Particular solutions in a convex hexagon

The vertices are A(0, 0), B(5, 0), C(6, 1), D(2, 3), E(1, 3) and F(0, 2), anticlockwise. Enclose the lowest eigenvalues of the continuum −∇² with hard walls.

Bounds are rounded outwards (lower ones down, upper ones up), and the relative error ε is rounded up.

In polar coordinates about a corner, with θ = 0 on the next side and continuous across the polygon, write [ν] = J_ν(1.36r) sin νθ. If ν is a multiple of 180°/angle, this vanishes on both adjacent sides. The sum u of the terms below solves −∇²u = 1.36²u exactly, and is fitted to be small on the walls. Every fit starts from an accurate finite-element estimate of the level.

corner | angle | terms | r, θ at (2, 1.5) | value there
A | 90° | 0.18[2] − 0.73[4] | 2.500, 36.9° | 0.0069
B | 135° | 0.05[4/3] + 1.19[8/3] − 3.79[4] | 3.354, 108.4° | −1.7287
C | 71.57° | 1.33[2.515] | 4.031, 19.4° | 0.0965
D | 153.43° | 1.6[1.173] + 0.22[2.346] − 0.8[3.519] − 1.43[4.693] | 1.500, 90.0° | 0.8542
E | 135° | 1.91[4/3] − 0.08[8/3] + 0.48[4] | 1.803, 78.7° | 0.9749
F | 135° | 1.18[4/3] + 0.02[8/3] − 2.59[4] | 2.062, 76.0° | 0.7946

side | u at its midpoint, corner by corner | proved bound on its size along the side
AB | 0.3300 − 0.3195 − 0.3547 + 0.3401 = −0.0041 | 0.0082
BC | −0.0128 + 0.1455 − 0.1206 − 0.0110 = 0.0011 | 0.0096
CD | −0.2803 + 0.4359 + 0.1671 − 0.3228 = −0.0001 | 0.0067
DE | 0.2774 − 0.2754 − 0.0362 + 0.0343 = 0.0001 | 0.0031
EF | 0.1354 − 0.2453 − 0.1797 + 0.2903 = 0.0007 | 0.0043
FA | −0.3262 − 0.2773 + 0.2153 + 0.3875 = −0.0007 | 0.0049

On the disc of radius 1.3 about (2, 1.5), the angular mean of u is 0.998 J₀(1.36r), whose square integrates to 0.998²π×1.3²(J₀² + J₁²), with J₀ = 0.359 and J₁ = 0.581 at the rim. So ‖u‖ ≥ 1.57. Then ε = (wall maximum)√area/‖u‖ ≤ 0.0096√13/1.57 ≤ 0.023, and Moler–Payne puts a level between 1.36²/(1 ± ε), in [1.808, 1.894]. It is λ₁, since finite elements prove λ₂ ≥ 3.29. Longer sums, with the wavenumber refitted, give:

terms | relative error ε | lower | upper | time
24 | 0.0016 | 1.8435 | 1.8495 | 0.3 s
32 | 0.00011 | 1.84628 | 1.84670 | 0.4 s
40 | 5.6×10⁻⁶ | 1.846477 | 1.846499 | 0.5 s
48 | 9.5×10⁻⁷ | 1.8464860 | 1.8464896 | 0.6 s

With one corner left out and all 40 terms placed at the others, ε is 0.020 without D (ν = 1.173), 0.015 without F (ν = 4/3), 0.011 without E (ν = 4/3), 0.0044 without B (ν = 4/3), 7.2×10⁻⁵ without C (ν = 2.515) and 4.9×10⁻⁶ without A (ν = 2).

Higher levels are enclosed in the same way, and numbered by finite-element bounds on their neighbours.

level | the one before ≤ | the next ≥ | ε, 48 terms | enclosure
2 | 1.85 | 5.04 | 5.9×10⁻⁶ | 3.318978 to 3.319019
3 | 3.32 | 5.56 | 1.1×10⁻⁵ | 5.09798 to 5.09810
4 | 5.10 | 7.33 | 3.5×10⁻⁶ | 5.639622 to 5.639662